Temple's bound by hand for the lowest S level of charges −3, −1, +9 with masses 5, 1, 20

Particles 1, 2 and 3 have charges −3, −1, +9 and masses 5, 1, 20, and move in continuous space. With ħ = 1,
H = p₁²/10 + p₂²/2 + p₃²/40 − 27/r₁ − 9/r₂ + 3/r₁₂,
where r₁ and r₂ are measured from particle 3 and p₃ = −p₁ − p₂.
The S sector has L = 0 and even parity. Its continuum starts at E∞ = −1458, the 1s energy of the pair (1, 3), whose reduced mass is 4. Enclose its lowest level E₁ with a single exponential, relative to the binding energy B = E∞ − E₁.

Bounds are rounded outwards (lower ones down, upper ones up). Gaps and the final percentages come from the printed numbers.

Removing the recoil. Particle 3's kinetic energy and a share of particle 1's attraction form a hydrogenic problem, so p₃²/40 − 5.4/r₁ ≥ −20 × 5.4²/2. That leaves an atom with a fixed centre:
H ≥ H′ = p₁²/10 + p₂²/2 − 21.6/r₁ − 9/r₂ + 3/r₁₂ − 291.6

The next level. Removing the positive term 3/r₁₂ lowers the first levels to −1498.5 (1s1s), −1468.125 (1s2s) and −1462.5 (1s3s). On 1s1s and 1s2s, r₁₂ has the matrix D ≈ [0.1674, −0.06192; −0.06192, 0.6669], and by Cauchy–Schwarz 1/r₁₂ is at least the operator that is D⁻¹ on them and 0 elsewhere (Bazley's projection). Adding 3D⁻¹ to their energies gives [−1479.941, 1.723; 1.723, −1463.467], with eigenvalues −1480.12 and −1463.29. 1s3s and the higher states stay put, so, rounding down, E₂ ≥ −1463.3. With no level in between, (H − E₁)(H + 1463.3) ≥ 0, which is Temple's E₁ ≥ ⟨H⟩ − σ²/(−1463.3 − ⟨H⟩) for a state with ⟨H⟩ < −1463.3 and variance σ².

An uncorrelated function. Take φ = exp(−108r₁ − 2r₂), with θᵢ the angle at particle i:
Hφ/φ = −1460.1 − 6.9/r₂ + 3/r₁₂ − 10.8 cos θ₃.
Here ⟨1/r₂⟩ = 2, ⟨1/r₁₂⟩ ≈ 1.9987 and ⟨cos θ₃⟩ = 0, so ⟨H⟩ ≈ −1460.1000 − 13.8000 + 5.9961 = −1467.9039, which rounds up to −1467.903. Also ⟨1/r₁₂²⟩ ≈ 7.9644, ⟨1/r₂²⟩ = 8, ⟨1/(r₂r₁₂)⟩ = 23544/3025, ⟨cos² θ₃⟩ = 1/3 and ⟨cos θ₃/r₁₂⟩ = 5832/166375. The covariances of 1/r₂, 1/r₁₂ and cos θ₃ are
[4.00, 3.79, 0; 3.79, 3.97, 0.0351; 0, 0.0351, 0.333].
Weighted by the coefficients in Hφ/φ, the diagonal gives 190 + 36 + 39 and the cross terms −159, so σ² ≈ 106. Subtracting 106/4.603 gives −1490.94 ≤ E₁ ≤ −1467.903.

A correlated function. Take φ = exp(−108r₁ − 1.5r₂ − 0.35r₁₂):
Hφ/φ ≈ −1459.255 − 7.425/r₂ + 3.42/r₁₂ − 7.56 cos θ₁ − 0.525 cos θ₂ − 8.1 cos θ₃.
Here ⟨1/r₂⟩ ≈ 1.850, ⟨1/r₁₂⟩ ≈ 1.849, ⟨cos θ₁⟩ ≈ 0.01388, ⟨cos θ₂⟩ ≈ 0.9994 and ⟨cos θ₃⟩ ≈ 0.003239, so ⟨H⟩ ≈ −1459.255 − 13.736 + 6.324 − 0.105 − 0.525 − 0.026 = −1467.323, which rounds up to −1467.32. The covariances of 1/r₂, 1/r₁₂, cos θ₁, cos θ₂ and cos θ₃ are
[3.42, 3.25, 0.0301, −0.00516, −1.67e-5; 3.25, 3.40, −7.13e-5, −0.00514, 0.0301; 0.0301, −7.13e-5, 0.333, −4.76e-5, −0.333; −0.00516, −0.00514, −4.76e-5, 3.54e-5, −4.78e-5; −1.67e-5, 0.0301, −0.333, −4.78e-5, 0.333].
Weighted by the coefficients in Hφ/φ, the diagonal gives 188.5 + 39.8 + 19.0 + 0.000010 + 21.8 and the cross terms −204.2, so σ² ≈ 64.9. Subtracting 64.9/4.02 gives −1483.47 ≤ E₁ ≤ −1467.32.

For scale, a separate calculation with 111 Hylleraas terms gives −1475.3744 ≤ E₁ ≤ −1475.3720, whose upper end gives B ≈ 17.4. These are several choices of exp(−αr₁ − βr₂ + γr₁₂), some tuned on a coarse grid:
choice | α, β, γ | E₁ ≤ | σ² | E₁ ≥ | gap/B
hydrogenic | 108, 60/7, 0 | −1471.12 | 1178 | −1622 | 8.7
tuned for ⟨H⟩ at γ = 0 | 108, 6, 0 | −1475.197 | 371.56 | −1506.43 | 1.8
tuned for Temple at γ = 0 | 108, 2, 0 | −1467.903 | 106 | −1490.94 | 1.3
tuned for ⟨H⟩ | 108, 5.5, −0.4 | −1475.30 | 208 | −1492.64 | 1.0
tuned for Temple | 108, 1.5, −0.35 | −1467.32 | 64.9 | −1483.47 | 0.93
exact cusps | 108, 60/7, 2.5 | −1473.683 | 3325.6 | −1794 | 18

One more term, ψ = (1 + t f) exp(−108r₁ − 1.5r₂ − 0.35r₁₂), with t chosen for the lower bound:
f | t | E₁ ≤ | σ² | E₁ ≥ | gap/B
r₂² | −0.055 | −1467.68 | 68.76 | −1483.38 | 0.90
The table leaves out f = r₁₂, r₁₂², r₁r₂ cos θ₃, (r₁ − r₂)², r₁r₂, r₁, r₂ and (r₁₂ − r₂), each of which removes under 3% of the lower bound's error. For f = r₂², in Lehmann's form, E₁ ≥ −1463.3 + ‖(H + 1463.3)ψ‖²/⟨ψ|H + 1463.3|ψ⟩ ≈ −1463.3 − (81.07 + 21.88t + 43.62t²)/(4.021 + 0.4392t − 3.773t²), which at t = −0.055 is at least −1483.38.

Measured from −1475.3720, that function's upper bound is 44% of B higher and its lower bound 46% lower, against 130% without repulsion. Bazley's small matrix itself gives E₁ ≥ −1480.2, which is 28% lower, and so beats every Temple bound from these one- and two-term functions.